First stop band of a dielectric stack of five layers

An infinite stack of period 1 has thicknesses d = 0.1, 0.05, 0.05, 0.05 and 0.75 and permittivities ε = 4, 6, 9, 12 and 2.25. Let ν be the period over the vacuum wavelength, and λ = (2πν)². At normal incidence −(p u′)′ = λ w u, with p = 1 and w = ε. Bound the edges ν₁ and ν₂ of the first gap.

Bounds are rounded outwards (lower ones down, upper ones up). Percentages come from the printed numbers, and those after “at least” are rounded down.

The edges are the two lowest antiperiodic eigenvalues λⱼ = 1/xⱼ, and by Hadamard's theorem the period's transfer matrix has (2 + tr T)/4 = Π(1 − λxⱼ). A layer with r = d/p, m = wd and φ² = λrm multiplies (u, pu′) by [[cos φ, r sin φ/φ], [−λm sin φ/φ, cos φ]]. The running product T is a power series with exact rational coefficients, shown here cut short and rounded:

through layer | r | m | T₁₁ | T₁₂ | T₂₁ | T₂₂
1 | 0.1 | 0.4 | 1 − 0.02λ + 6.6667×10⁻⁵λ² | 0.1 − 0.00066667λ | −0.4λ + 0.0026667λ² | 1 − 0.02λ + 6.6667×10⁻⁵λ²
2 | 0.05 | 0.3 | 1 − 0.0475λ + 0.00040938λ² | 0.15 − 0.0025417λ | −0.7λ + 0.012417λ² | 1 − 0.0575λ + 0.00050104λ²
3 | 0.05 | 0.45 | 1 − 0.09375λ + 0.0017169λ² | 0.2 − 0.0072917λ | −1.15λ + 0.043354λ² | 1 − 0.13625λ + 0.0025659λ²
4 | 0.05 | 0.6 | 1 − 0.16625λ + 0.0056159λ² | 0.25 − 0.017354λ | −1.75λ + 0.11985λ² | 1 − 0.27125λ + 0.0096221λ²
5 | 0.75 | 1.6875 | 1 − 2.1116λ + 0.54431λ² | 1 − 0.53720λ | −3.4375λ + 1.8638λ² | 1 − 1.3259λ + 0.36629λ²

The full, unrounded product has
(2 + tr T)/4 ≈ 1 − 0.859375 λ + 0.2276495 λ² − 0.02386370 λ³ + 0.001336943 λ⁴ − 4.657514×10⁻⁵ λ⁵ + …

The xⱼ are the Green's operator's eigenvalues, all positive, and Newton's identities give its traces sₙ = Σ xⱼⁿ:
s₁ = Σr Σm/4 = 1×3.4375/4 = 0.859375
s₂ ≈ 0.859375 s₁ − 0.2276495 × 2 ≈ 0.2832264
s₃ ≈ 0.859375 s₂ − 0.2276495 s₁ + 0.02386370 × 3 ≈ 0.1193525
s₄ ≈ 0.859375 s₃ − 0.2276495 s₂ + 0.02386370 s₁ − 0.001336943 × 4 ≈ 0.05325230
s₅ ≈ 0.859375 s₄ − 0.2276495 s₃ + 0.02386370 s₂ − 0.001336943 s₁ + 4.657514×10⁻⁵ × 5 ≈ 0.02443593

Since x₁ ≤ s₁, ν₁ ≥ 0.171 (Lyapunov, Krein). The ratio sₙ/sₙ₋₁ bounds x₁ from below, being a weighted mean of the xⱼ. Likewise the roots of (s₃ − xs₂)(s₅ − xs₄) = (s₄ − xs₃)² are Ritz values, and bound x₁ and x₂ from below. From these s₂ to s₅, x² − 0.674803x + 0.0963437 ≈ 0, so x₁ ≥ 0.46967 and x₂ ≥ 0.205. Each leaves less of s₅ for the other: x₁⁵ + x₂⁵ ≤ s₅, with x₂ ≤ x₁, gives x₁ ≤ 0.47458 and x₂ ≤ 0.276. The exact traces confirm all four. Without rounding, in terms of ν = 1/(2π√x), and ending at other traces, against a true gap of about 0.095028 (uncertified, from the roots of 2 + tr T):

last trace | ν₁ | ν₂ | share of the gap proved
1 | ≥ 0.171 | ≥ 0.242 | none
2 | [0.218, 0.278] | ≥ 0.259 | none
3 | [0.226, 0.246] | ≥ 0.267 | 22.1%
4 | [0.2296, 0.2367] | [0.278, 0.553] | 43.5%
5 | [0.2310, 0.2323] | [0.303, 0.352] | 74.4%
6 | [0.23137, 0.23149] | [0.3210, 0.3299] | 94.2%
7 | [0.2314100, 0.2314181] | [0.3255, 0.3270] | 99.0%
8 | [0.2314126, 0.2314133] | [0.32630, 0.32652] | 99.9%
9 | [0.2314128, 0.2314129] | [0.326420, 0.326453] | 99.98%

Nine traces take 33 ms and forbid 0.2314129 < ν < 0.326420, a band 34% as wide as its central frequency. By their upper bounds, the two edges supply at least 55% and 27% of s₁, and 88% and 11% of s₃. The travel time is Σ√(rm) ≈ 0.200 + 0.122 + 0.150 + 0.173 + 1.13, so Bragg's condition gives ν ≈ 0.282, inside the gap.